Valence bonds for a Heisenberg magnet on a strip of three triangles

Site i has spin sᵢ and spin vector Sᵢ (ħ = 1). Enclose the lowest level E₀ of total spin 1/2, for
  (a) H = 3S₁·S₂ + 2S₁·S₃ + 3S₂·S₃ + 3S₂·S₄ + 2S₃·S₄ + 3S₃·S₅ − S₄·S₅, with all spins 1/2
  (b) H = 3S₁·S₂ + S₁·S₃ + 3S₂·S₃ + 2S₂·S₄ + 3S₃·S₄ + S₃·S₅ + 3S₄·S₅, with all spins 1/2
  (c) H = 2S₁·S₂ + S₁·S₃ + 2S₂·S₃ + S₂·S₄ + 2S₃·S₄ + S₃·S₅ + 2S₄·S₅, with all spins 1/2

Bounds, including those on percentages, are rounded outwards (lower ones down, upper ones up). Percentages come from the rounded numbers as printed.

(a) Let (i j) be the singlet ↑ᵢ↓ⱼ − ↓ᵢ↑ⱼ, and let the unpaired spin point up. A basis is a = (1 2)(3 4), b = (2 3)(4 5), c = (1 2)(4 5), d = (1 4)(2 3), e = (2 5)(3 4). The operator Tᵢⱼ = ½ − 2Sᵢ·Sⱼ is 1 minus the swap, and crossed bonds reduce by (1 3)(2 4) = (1 2)(3 4) + (1 4)(2 3) and (1 3)↑₂ = (1 2)↑₃ + (2 3)↑₁. It turns a, b, c, d, e into
  T₁₂: 2a, −c, 2c, −a, −a
  T₁₃: a + d, b + c, b + c, a + d, −a − b − c − d
  T₂₃: −d, 2b, −b, 2d, −b
  T₂₄: a + d, b + e, −a − b − d − e, a + d, b + e
  T₃₄: 2a, −e, −a, −a, 2e
  T₃₅: a + c, b + e, a + c, −a − b − c − e, b + e
  T₄₅: −c, 2b, 2c, −b, −b
Here H = 15/4 + K/2 with K = −3T₁₂ − 2T₁₃ − 3T₂₃ − 3T₂₄ − 2T₃₄ − 3T₃₅ + T₄₅, and
  Ka = −18a − 4c − 2d
  Kb = −12b + c − 4e
  Kc = 2a + 4b − 9c + 3d + 3e
  Kd = 3a + 2b + 3c − 11d + 3e
  Ke = 5a − 2b + 2c + 2d − 10e

The characteristic polynomial is x⁵ + 60x⁴ + 1396x³ + 15740x² + 85980x + 182280. At x = −18.74 − u, it is −(u⁵ + 33.7u⁴ + 410.276u³ + 2128.14…u² + 3980.77…u + 16.77…), which has no zero for u ≥ 0, and at x = −18.73 it has the other sign, about 22.82. So the lowest root lies between −18.74 and −18.73. Hence −5.62 ≤ E₀ ≤ −5.615. The best single pairing, (2 4)(3 5), has −9/2, so resonance supplies between 19% and 20% of E₀.

(b) Here H = 4 + K/2 with K = −3T₁₂ − T₁₃ − 3T₂₃ − 2T₂₄ − 3T₃₄ − T₃₅ − 3T₄₅, and
  Ka = −16a + 2c
  Kb = −16b + 2c
  Kc = 4a + 4b − 14c + 2d + 2e
  Kd = 4a + 4b + c − 9d + e
  Ke = 4a + 4b + c + d − 9e

The characteristic polynomial is x⁵ + 64x⁴ + 1592x³ + 19160x² + 110976x + 245760 = (x + 10)(x + 16)(x³ + 38x² + 444x + 1536). At x = −18.44 − u, x³ + 38x² + 444x + 1536 is −(u³ + 17.32u² + 62.6608u + 0.302…), and at x = −18.43 it is about 0.32. The factor x + 16 vanishes at −16 and x + 10 vanishes at −10. So the lowest root lies between −18.44 and −18.43. Hence −5.22 ≤ E₀ ≤ −5.215. The best single pairing, (2 3)(4 5), has −9/2, so resonance supplies between 13% and 14% of E₀.

(c) Here H = 11/4 + K/2 with K = −2T₁₂ − T₁₃ − 2T₂₃ − T₂₄ − 2T₃₄ − T₃₅ − 2T₄₅, and
  Ka = −11a + c
  Kb = −11b + c
  Kc = 2a + 2b − 10c + d + e
  Kd = 3a + 3b + c − 6d + e
  Ke = 3a + 3b + c + d − 6e

The characteristic polynomial is x⁵ + 44x⁴ + 754x³ + 6260x² + 25021x + 38192 = (x + 7)(x + 11)(x³ + 26x² + 209x + 496). At x = −12.21 − u, x³ + 26x² + 209x + 496 is −(u³ + 10.63u² + 21.3323u + 0.0202…), and at x = −12.2 it is 0.192. The factor x + 11 vanishes at −11 and x + 7 vanishes at −7. So the lowest root lies between −12.21 and −12.2. Hence −3.355 ≤ E₀ ≤ −3.35. The best single pairing, (2 3)(4 5), has −3, so resonance supplies between 10% and 11% of E₀.